⁴³Ca in the f7/2–p3/2–p1/2–f5/2 shell model with a contact force, spin 5/2

⁴³Ca is modelled as three neutrons outside an inert ⁴⁰Ca core, in the finite basis of the orbits 0f7/2, 1p3/2, 1p1/2 and 0f5/2 at ε = 0, 2.1, 4 and 6.5 MeV. They interact only through the contact force −C b³ δ(r₁ − r₂), for oscillator orbitals of length b, with C = 60 MeV. Bound E, the lowest of the 28 levels with spin I = 5/2.

Bounds are rounded outwards (lower ones down, upper ones up). Gaps come from the printed numbers.

Some diagonal elements of the interaction V, in MeV:
f7/2–f7/2, J = 0, 2, 4, 6: −2.92, −0.69, −0.34, −0.17
f7/2–p3/2, J = 2…5: −0.84, 0, −0.26, 0
f7/2–p1/2, J = 3, 4: 0, −0.37
p3/2–p3/2, J = 0, 2: −2.16, −0.43
p3/2–p1/2, J = 1, 2: 0, −0.86
p1/2–p1/2, J = 0: −1.08
Between J = 0 pairs in f7/2, p3/2, p1/2, f5/2, V ≈ [−2.92, −1.16, −0.82, −2.53; −1.16, −2.16, −1.53, −1.01; −0.82, −1.53, −1.08, −0.71; −2.53, −1.01, −0.71, −2.19].

Average over all determinants of (f7/2)³. Pair counts times means of the unrounded V are 3·(−0.417) for f7/2–f7/2. With Σε = 0, this centroid, taken without regard to spin, is −1.25.

H is the sum over 3 pairs of V + (ε₁ + ε₂)/2, whose lowest eigenvalues are at least −4.495 (J = 0), −1.177 (J = 2), −0.501 (J = 4) and −0.241 (J = 6). So E ≥ 3·(−4.495) ≥ −13.49. By Sasaki's bound one pair state holds at most (3 − 1)/2 = one pair, so filling the multiplets gives E ≥ 1·(−4.495) + 2·(−1.177) ≥ −6.85.

Minimizing ⟨H⟩ over two-body density matrices that obey necessary conditions gives a lower bound. Coupled to good angular momentum, the matrix has 94 entries, with ⟨I²⟩ = 35/4 (which fixes the spin only on average). D, Q and G require ⟨O†O⟩ ≥ 0 for O = aa, a†a† and a†a, and T1 and T2 require ⟨O†O + OO†⟩ ≥ 0 for a†a†a† and a†a†a, in blocks labelled by the rank of O. Where a row's optimum clearly violates a block not yet imposed, one is named.
conditions | blocks, largest size | E ≥ | gap | violated eigenvalue | time
D | 7, 8 | −8.47 | 105% | G(3): −0.15 | 30 ms
DQ | 14, 8 | −8.47 | 105% | G(3): −0.15 | 40 ms
DG | 15, 13 | −5.32 | 55% | T2(3/2): −0.038 | 80 ms
DQG | 22, 13 | −5.32 | 55% | T2(3/2): −0.038 | 90 ms
+T1 | 31, 28 | −5.32 | 55% | T2(3/2): −0.038 | 0.3 s
+T2 | 41, 89 | −5.09 | 51% | – | 2 s
From above, diagonalization (108 states, 20 ms) gives −1.87. So −5.09 ≤ E ≤ −1.87 MeV, with the lower bound from the +T2 row, whose own certificate isn't printed. Gaps to that upper bound are shares of 6.27 MeV, the depth of V's lowest eigenvalue.

In the trial state, the DQG certificate's squares make up its gap of 3.45 MeV (G 99%, D 1%). Of its 8 G blocks, these matter most. Listed, from unrounded values, are the lowest eigenvalue at the DQ optimum, the MeV lost if the block is dropped, its squares' value in the trial state, and the main transitions in its leading square.
block | eigenvalue | loss | value | transitions
(3) | −0.15 | 0.62 | 1.21 | 35% f7/2→f7/2, 32% f5/2→f5/2, 15% f5/2→f7/2
(1) | −0.10 | 0.28 | 0.31 | 75% f5/2→f7/2, 10% p1/2→p3/2, 5% p3/2→p1/2
(5) | −0.07 | 0.16 | 1.71 | 37% f5/2→f7/2, 31% f7/2→f7/2, 24% f5/2→f5/2
(2) | −0.08 | 0.031 | 0.17 | 34% f5/2→f7/2, 22% f5/2→p3/2, 13% f5/2→p1/2

The orbits' occupations (uncertified), and the number of pairs in the fullest J = 0 state:
optimum | f7/2 | p3/2 | p1/2 | f5/2 | pairs
DQ | 2.27 | 0.40 | 0.12 | 0.20 | 1.86
DQG | 2.65 | 0.19 | 0.04 | 0.11 | 1.26
+T1 | 2.65 | 0.19 | 0.04 | 0.11 | 1.26
+T2 | 2.69 | 0.18 | 0.04 | 0.09 | 1.17
diagonalization | 2.88 | 0.10 | 0.01 | 0.01 | <0.001

With ⟨H⟩ ≤ −1.87 added, the last rung proves that the lowest state has, on average, 1.02 to 3.00 nucleons in f7/2, 0.00 to 1.77 in p3/2, 0.00 to 0.91 in p1/2 and 0.00 to 0.91 in f5/2.